A particle in a convex pentagon

The vertices are A(0, 0), B(7, 0), C(10, 3), D(3, 5) and E(0, 4). Bound the lowest eigenvalue λ of the continuum −∇² with hard walls.

Bounds are rounded outwards (lower ones down, upper ones up), and mean energies are rounded up. Gaps and errors come from the printed bounds.

Each side has a linear function d that vanishes on it, and a point's distance from it is d/|∇d|.

side | function | length | value at (3, 2) | length/distance
AB | d₁ = y | 7 | 2 | 7/2
BC | d₂ = y + 7 − x | 3√2 | 6 | 1
CD | d₃ = 41 − 2x − 7y | √53 | 21 | 53/21
DE | d₄ = x + 12 − 3y | √10 | 9 | 10/9
EA | d₅ = x | 4 | 3 | 4/3

The area is S = 37, the perimeter P = 25.685, and the last column adds up to Q = 9.4683. As 13d₁ + d₃ + 2d₄ = 65, the inradius is R ≤ 65/(13 + √53 + 2√10) ≤ 2.444. With j = 2.4048255… the first zero of J₀, the classical inequalities for convex regions give:

name | inequality | bound
Hersch | λ ≥ (π/2R)² | 0.4130
Makai | λ ≥ (πP/4S)² | 0.2972
Faber–Krahn | λ ≥ πj²/S | 0.4910
Pólya–Szegő | λ ≤ j²Q/2S | 0.7400
Pólya | λ ≤ (πP/2S)² | 1.190

Next, |∇ψ|² = (∂yψ)² + (∂xψ)². The longest chords in these directions are 5×(0, 1) (between D and (3, 0)) and 10×(1, 0) (between C and (0, 3)). On a chord t×v, the squared derivative along v costs at least π²/t², so λ ≥ π²(1/25 + 1/100) ≥ 0.4934.

Barta's bound is the infimum of −∇²φ/φ for a positive φ. With φ = d₁^0.9 d₂^0.1 d₃ d₅^0.8 that ratio is

0.09/d₁² + 0.18/d₂² + 0.16/d₅² − 0.18/(d₁d₂) + 12.6/(d₁d₃) + 1/(d₂d₃) + 0.16/(d₂d₅) + 3.2/(d₃d₅).

Exact Bernstein coefficients on 14 triangles show it to be at least 0.388. At (2.8, 2.4), where d = (2.4, 6.6, 18.6, 7.6, 2.8), it is 0.3893. This bound is below Faber–Krahn's.

Crouzeix–Raviart elements prove λ₂ ≥ 1.09, so Temple's bound is mean − variance/(1.09 − mean). The trial states are d₁d₂d₃d₄d₅ times a polynomial. The mean energy and variance below belong to the polynomial that is best for Temple, and Rayleigh's upper bound has its own.

degree | terms | mean | variance | Temple | Rayleigh | gap/Rayleigh | time
0 | 1 | 0.6803 | 0.14838 | 0.3181 | 0.6803 | 53% | 5 ms
1 | 3 | 0.6603 | 0.10773 | 0.4095 | 0.6559 | 38% | 5 ms
2 | 6 | 0.6384 | 0.07524 | 0.4717 | 0.6346 | 26% | 6 ms
4 | 15 | 0.6400 | 0.05425 | 0.5194 | 0.6311 | 18% | 10 ms
6 | 28 | 0.63954 | 0.04265 | 0.5448 | 0.6301 | 14% | 20 ms
8 | 45 | 0.6403 | 0.03594 | 0.5603 | 0.62965 | 11% | 30 ms

Lehmann–Goerisch with 581 quintic finite-element functions gives 0.6293222 ≤ λ ≤ 0.6293227. Measured from the latter, Temple's error at degree 8 is about 210 times Rayleigh's. At D, with 145.6°, ψ grows as r^1.24, but these polynomials as r².